A lower bound from overlapping impurity models for a C₁₄H₁₄ non-Kekulé diradical with one hexagon in the Hubbard model

The molecule is C₁₄H₁₄, with the SMILES [CH2]C(=C)C1=CC(=C)C(C=C)=C([CH2])C1=C. Its 14 carbons, numbered in that order, have one π orbital each, and the 14 bonds are 1–2–3, 4–5–6–7, 8–9–10, 11–12, 13–14, 2–4, 4–13, 6–8, 8–11 and 11–13. The Hamiltonian is H = −t Σ hᵢⱼ + U Σ nᵢ↑nᵢ↓, where hᵢⱼ = Σσ (c†ᵢσ cⱼσ + h.c.) hops along a bond. Here t = 1 and U = 3, so energies are in units of t.

We bound E₀, the lowest energy of this finite lattice model with 14 π electrons, by writing H as small impurity models plus free electrons.

Bounds are rounded outwards (lower ones down, upper ones up). Gaps and their percentages come from the printed numbers.

The Hückel levels are ±2.411, ±1.857, ±1.527, ±1.239, ±0.847, ±0.394 and 0 (twice), so 14 free electrons leave an open shell, with two in the two orbitals at 0. The best determinant found, which breaks spin symmetry with |n↑ − n↓| up to 0.82, gives −8.032 and a matrix-product state of bond dimension 320 gives E₀ ≤ −9.170. The difference, 1.138, serves as the correlation energy.

Let P be the spin-summed density matrix of free electrons at a temperature τ. For τ = 0.7, the best of seven tried for single atoms, the chemical potential is 0.00 and the occupations, each rounded from its full value, are 1.94, 1.87, 1.80, 1.71, 1.54, 1.27, 1.00 (×2), 0.73, 0.46, 0.29, 0.20, 0.13 and 0.06. In P, atom i is tied to just one other orbital, its bath fᵢ ∝ Σ Pᵢⱼcⱼ over j ≠ i. Since 3n↑n↓ = 1.5(n − 1)² + 1.5(n − 1), we take from H, for each atom, the two-orbital piece 1.5(nᵢ − 1)² − vΣσ(c†ᵢσfᵢσ + h.c.), with fᵢ normalized. What remains has no interaction, and the lowest energies of all the parts add up to a lower bound, although the fᵢ overlap. A piece's lowest energy is 0.75 − √(0.5625 + 4v²). Below, fᵢ is row i of 100P, rounded and without its smallest entries, for the first of the equivalent atoms; v is tuned; and the slack is the piece's mean in the symmetry-averaged trial state less its bound.

atoms | fᵢ ∝ | v | energy ≥ | slack
1, 3 | 50c₂ − 5c₅ − 4c₁₃ | 0.33 | −0.2491 | 0.109
2 | 50c₁ + 50c₃ + 40c₄ − 4c₁₄ − 3c₆ − 3c₁₁ | 0.92 | −1.2370 | 0.119
4 | 47c₅ + 42c₁₃ + 40c₂ − 7c₈ − 5c₇ − 4c₁₂ | 0.61 | −0.6821 | 0.134
5 | 47c₄ + 46c₆ − 8c₁₁ − 5c₁ − 5c₃ − 5c₁₄ − 4c₉ | 0.49 | −0.4841 | 0.117
6 | 50c₇ + 46c₅ + 42c₈ − 7c₁₃ − 5c₁₀ − 4c₁₂ − 3c₂ | 0.78 | −0.9810 | 0.113
7 | 50c₆ − 5c₄ − 5c₉ − 4c₁₁ | 0.37 | −0.3037 | 0.111
8 | 45c₉ + 42c₆ + 42c₁₁ − 7c₄ − 4c₁₄ | 0.58 | −0.6314 | 0.182
9 | 56c₁₀ + 45c₈ − 5c₇ − 5c₁₂ − 4c₅ − 3c₁₃ | 0.68 | −0.8031 | 0.078
10 | 56c₉ − 5c₆ − 5c₁₁ | 0.38 | −0.3178 | 0.069
11 | 51c₁₂ + 42c₈ + 41c₁₃ − 8c₅ − 5c₁₀ − 4c₇ − 3c₂ | 0.72 | −0.8737 | 0.110
12 | 51c₁₁ − 6c₁₄ − 5c₉ − 4c₄ − 4c₆ | 0.34 | −0.2624 | 0.093
13 | 51c₁₄ + 42c₄ + 41c₁₁ − 7c₆ − 4c₁ − 4c₃ − 3c₉ | 0.75 | −0.9271 | 0.116
14 | 51c₁₃ − 6c₁₂ − 5c₅ − 4c₂ − 4c₈ | 0.37 | −0.3037 | 0.079

The 14 pieces add up to at least −8.3053. H's one-body matrix less theirs has eigenvalues e = ±0.7941, ±0.3208, ±0.1643, ±0.0582, ±0.0061, ±0.0014 and 0 (twice), and the remainder is Σ e(n − 1) over those orbitals. With 14 electrons Σ e(n − 1) is at least −2.690, so E₀ ≥ −2.69 − 8.3053 = −10.9953. The 14 pieces' slacks add up to 1.539, which is 84% of the 1.8253 between this and the upper bound.

With P unrounded, τ sets how far the baths reach. A piece can also be a bond with its baths (orthogonalized to it and each other), any one-body terms and tuned shares of U. Each bound is found and verified in about 0.2 s for atoms and 0.9 s for bonds, and gaps are shares of the correlation energy.

τ | neighbours' share of Σ Pᵢⱼ², i ≠ j | E₀ ≥ from 14 atoms | gap | E₀ ≥ from 14 bonds | gap
0.1 | 88% | −11.743 | 226% | −9.942 | 68%
0.2 | 91% | −11.483 | 203% | −9.935 | 67%
0.3 | 93% | −11.236 | 182% | −9.914 | 65%
0.5 | 97% | −11.007 | 161% | −9.819 | 57%
0.7 | 98% | −10.999 | 161% | −9.753 | 51%
1 | 99% | −11.091 | 169% | −9.726 | 49%
2 | 99.9% | −11.318 | 189% | −9.835 | 58%

Without baths, the bounds and gaps are −16.551 (649%) for atoms, −13.904 (416%) for bonds, −11.813 (232%) for triples and −10.055 (78%) for connected sets of four. At best, −9.726 ≤ E₀ ≤ −9.170. At other U, the best of those temperatures give:

U | best determinant | E₀ ≤ | τ | E₀ ≥ from atoms | gap | τ | E₀ ≥ from bonds | gap
2 | −10.321 | −11.095 | 0.5 | −12.491 | 180% | 0.7 | −11.535 | 57%
4 | −6.418 | −7.681 | 1 | −9.734 | 163% | 1 | −8.303 | 49%
8 | −3.423 | −4.412 | 2 | −6.286 | 189% | 2 | −4.945 | 54%